¹³C in the p3/2–p1/2 shell model with a surface delta force, spin 5/2

¹³C is modelled as four protons and five neutrons outside an inert ⁴He core, in the finite basis of the orbits 0p3/2 and 0p1/2 at ε = 0 and 3 MeV. They interact only through the surface delta force −4πA δ(Ω₁₂), with all radial integrals set to 1 and A = 2.5 MeV for pairs of isospin 0 and 2 MeV for isospin 1. Bound E, the lowest of the 5 levels with spin I = 5/2.

After allowing for any numerical error, bounds are rounded outwards (lower ones down, upper ones up). Gaps come from the printed numbers, and each set of other percentages is rounded to sum to 100%.

Diagonal elements of the interaction V, in MeV:
p3/2–p3/2, J = 0…3: −4.00, −3.00, −0.80, −3.00
p3/2–p1/2, J = 1, 2: −5.00, −3.00 (T = 0) and 0, −1.60 (T = 1)
p1/2–p1/2, J = 0, 1: −2.00, −2.50
Between J = 0 pairs in p3/2, p1/2, V ≈ [−4.00, −2.83; −2.83, −2.00].

Average over all determinants of protons (p3/2)⁴, neutrons (p3/2)⁴ (p1/2)¹. Pair counts times means of the unrounded V, isospin 0 then 1, are 10·(−3.0000) + 18·(−1.3333) for p3/2–p3/2 and 2·(−3.7500) + 6·(−1.0000) for p3/2–p1/2. With Σε = 3, this centroid, taken without regard to spin, is −64.50.

H is the sum over 36 pairs of V + (ε₁ + ε₂)/8, whose lowest eigenvalues, with their (J, T), are at least −7.256 (1, 0), −5.770 (0, 1), −3.001 (3, 0) and −2.626 (2, 0). So E ≥ 36·(−7.256) ≥ −261.22. By Sasaki's bound one pair state holds at most (9 − 1)/2 = 4 pairs, so filling the multiplets gives E ≥ 12·(−7.256) + 12·(−5.770) + 12·(−3.001) ≥ −192.33.

Minimizing ⟨H⟩ over two-body density matrices that obey necessary conditions gives a lower bound. Coupled to good angular momentum, the matrix has 15 entries, with ⟨I²⟩ = 35/4 (which fixes the spin only on average) and ⟨T²⟩ ≥ 3/4. D, Q and G require ⟨O†O⟩ ≥ 0 for O = aa, a†a† and a†a, and T1 and T2 require ⟨O†O + OO†⟩ ≥ 0 for a†a†a† and a†a†a, in blocks labelled by the rank and isospin of O. Where a row's optimum clearly violates a block not yet imposed, one is named.
conditions | blocks, largest size | E ≥ | gap | violated eigenvalue | time
D | 6, 3 | −143.49 | 1088% | G(1, 0): −4.2 | 20 ms
DQ | 12, 3 | −64.94 | 41% | G(1, 0): −0.25 | 10 ms
DG | 14, 4 | −69.22 | 98% | Q(0, 1): −0.27 | 20 ms
DQG | 20, 4 | −64.62 | 37% | T2(1/2, 1/2): −0.083 | 20 ms
+T1 | 27, 5 | −64.62 | 37% | T2(1/2, 1/2): −0.083 | 30 ms
+T2 | 36, 17 | −64.24 | 32% | – | 60 ms
From above, diagonalization (7 states, 20 ms) gives −61.87. So −64.24 ≤ E ≤ −61.87 MeV, with the lower bound from the +T2 row, whose own certificate isn't printed. Gaps to that upper bound are shares of 7.50 MeV, the depth of V's lowest eigenvalue.

In the trial state, the DQG certificate's squares make up its gap of 2.75 MeV (Q 66%, G 34%). Of its 8 G blocks, this matters most. Listed, from unrounded values, are the lowest eigenvalue at the DQ optimum, the MeV lost if the block is dropped, its squares' value in the trial state, and the main transitions in its leading square.
block | eigenvalue | loss | value | transitions
(1, 0) | −0.25 | 0.011 | 0.75 | 52% p1/2→p1/2, 30% p1/2→p3/2, 18% p3/2→p1/2

The orbits' occupations (uncertified), and the number of pairs in the fullest J = 0 isotriplet:
optimum | p3/2 | p1/2 | pairs
DQ | 6.16 | 2.84 | 2.87
DQG | 6.15 | 2.85 | 2.09
+T1 | 6.15 | 2.85 | 2.09
+T2 | 6.16 | 2.84 | 1.77
diagonalization | 6.84 | 2.16 | 2.13

The lowest level of each of these spins, with the same H, has these two lower bounds and upper bound:
I | DQG | +T2 | E ≤
1/2 | −69.09 | −69.03 | −68.17
3/2 | −67.71 | −67.60 | −67.15
5/2 | −64.62 | −64.24 | −61.87
7/2 | −59.46 | −59.26 | −59.24
Above the I = 1/2 level, I = 3/2 lies at 0.57 to 1.88, I = 5/2 lies at 3.93 to 7.16 and I = 7/2 lies at 8.91 to 9.79 MeV. A mixture of the I = 3/2 and 7/2 trial states has the same ⟨I²⟩ as I = 5/2 and an energy of at most −63.85, so no further positivity condition could lift that spin's bound above that energy.